Bound states of a tree with six attractive vertices and four leads

The wires are AB, AC, CD, CE, CF, DG, EH, GI, HK, IJ, KL, KM of length 1. Half-infinite leads start at D, F, H and I. A continuous ψ has the energy ∫ψ′² + Σαψ(vertex)², with α = −1 at A, C, E, F, G and I; α = 0 at B and K; α = 2 at D, H, J, L and M. Count the levels λ = −κ² below the continuum, and bound them.

Bounds on λ and κ are rounded outwards (lower ones down, upper ones up), and for the supersolution κ coth κℓ is rounded down and κ/sinh κℓ up. Percentages and factors come from the printed bounds, and are rounded up.

For given vertex values, named after the vertices, the least energy is approached with ψ linear on the wires and nearly constant on the leads:

A² + B² + 3C² + 4D² + E² + G² + 4H² + I² + 3J² + 3K² + 3L² + 3M² − 2AB − 2AC − 2CD − 2CE − 2CF − 2DG − 2EH − 2GI − 2HK − 2IJ − 2KL − 2KM
= (B − A)² + 3(J − I/3)² + (2/3)(I − 3G/2)² − (1/2)(G + 2D)² + 6(D − C/6)² + 3(L − K/3)² + 3(M − K/3)² + (7/3)(K − 3H/7)² + (25/7)(H − 7E/25)² + (18/25)(E − 25C/18)² + (13/9)(C − 9A/13 − 9F/13)² − (9/13)(A + F)².

With two negative squares, there are exactly two negative levels. Only twelve squares appear, so there is also a bounded solution at exactly zero energy.

Cutting every wire at its midpoint lowers all levels, and forcing ψ = 0 at a vertex's neighbours raises the lowest. Either way, each attractive vertex is left at the centre of a star, whose κ solves one equation.

vertex | cut star | pinned star
A, E, G | κ[2 tanh(κ/2)] = 1, κ ≤ 1.044 | unbound: Σ1/ℓ = 2 ≥ 1
C | κ[4 tanh(κ/2)] = 1, κ ≤ 0.723 | unbound: Σ1/ℓ = 4 ≥ 1
F | κ[1 + tanh(κ/2)] = 1, κ ≤ 0.739 | unbound: Σ1/ℓ = 1 ≥ 1
I | κ[1 + 2 tanh(κ/2)] = 1, κ ≤ 0.624 | unbound: Σ1/ℓ = 2 ≥ 1

So λ₁ ≥ −1.09. No pinned star binds, though the network does.

For given vertex values, the least energy plus κ²∫ψ² is a quadratic form. Its matrix Q has the diagonal α + κ×(leads) + Σκ coth κℓ and the off-diagonals −κ/sinh κℓ. At κ = 0.69, (κ coth κℓ, κ/sinh κℓ) is (1.153, 0.925) for ℓ = 1. Rounded down and applied to (51, 41, 30, 8, 25, 33, 10, 5, 6, 2, 2, 1, 1), Q gives

A: 1.306×51 − 0.925×(41 + 30) = 0.931
B: 1.153×41 − 0.925×51 = 0.098
C: 3.612×30 − 0.925×(51 + 8 + 25 + 33) = 0.135
D: 4.996×8 − 0.925×(30 + 10) = 2.968
E: 1.306×25 − 0.925×(30 + 5) = 0.275
F: 0.843×33 − 0.925×30 = 0.069
G: 1.306×10 − 0.925×(8 + 6) = 0.11
H: 4.996×5 − 0.925×(25 + 2) = 0.005
I: 1.996×6 − 0.925×(10 + 2) = 0.876
J: 3.153×2 − 0.925×6 = 0.756
K: 3.459×2 − 0.925×(5 + 1 + 1) = 0.443
L: 3.153×1 − 0.925×2 = 1.303
M: 3.153×1 − 0.925×2 = 1.303

Such a positive vector with no negative row (a supersolution) makes Q positive semidefinite, so λ₁ ≥ −0.4761. In general Q has one negative pivot for each level below −κ². Take the pivots from A to M.

At κ = 0.679 they are 1.30, 0.487, 2.03, 4.55, 0.837, 0.112, 0.942, 1.09, 0.623, 1.77, 1.66, 2.63, 2.53, and at 0.678 the negative one is K's −4.7, so −0.4611 ≤ λ₁ ≤ −0.4596.
At κ = 0.345 they are 1.08, 0.148, −3.09, 4.73, 1.37, 0.613, 0.868, 3.65, 0.317, 0.0034, 2.63, 2.67, 2.62, and at 0.344 the negative ones are C's −3.1 and J's −0.022, so −0.11903 ≤ λ₂ ≤ −0.11833.

Against those upper bounds, κ² of the deepest cut stars overstates the binding energies by at most a factor of 2.4 and a factor of 9.3, and the supersolution, with κ set just above the numerical ground state's, overstates the first by at most 3.6%.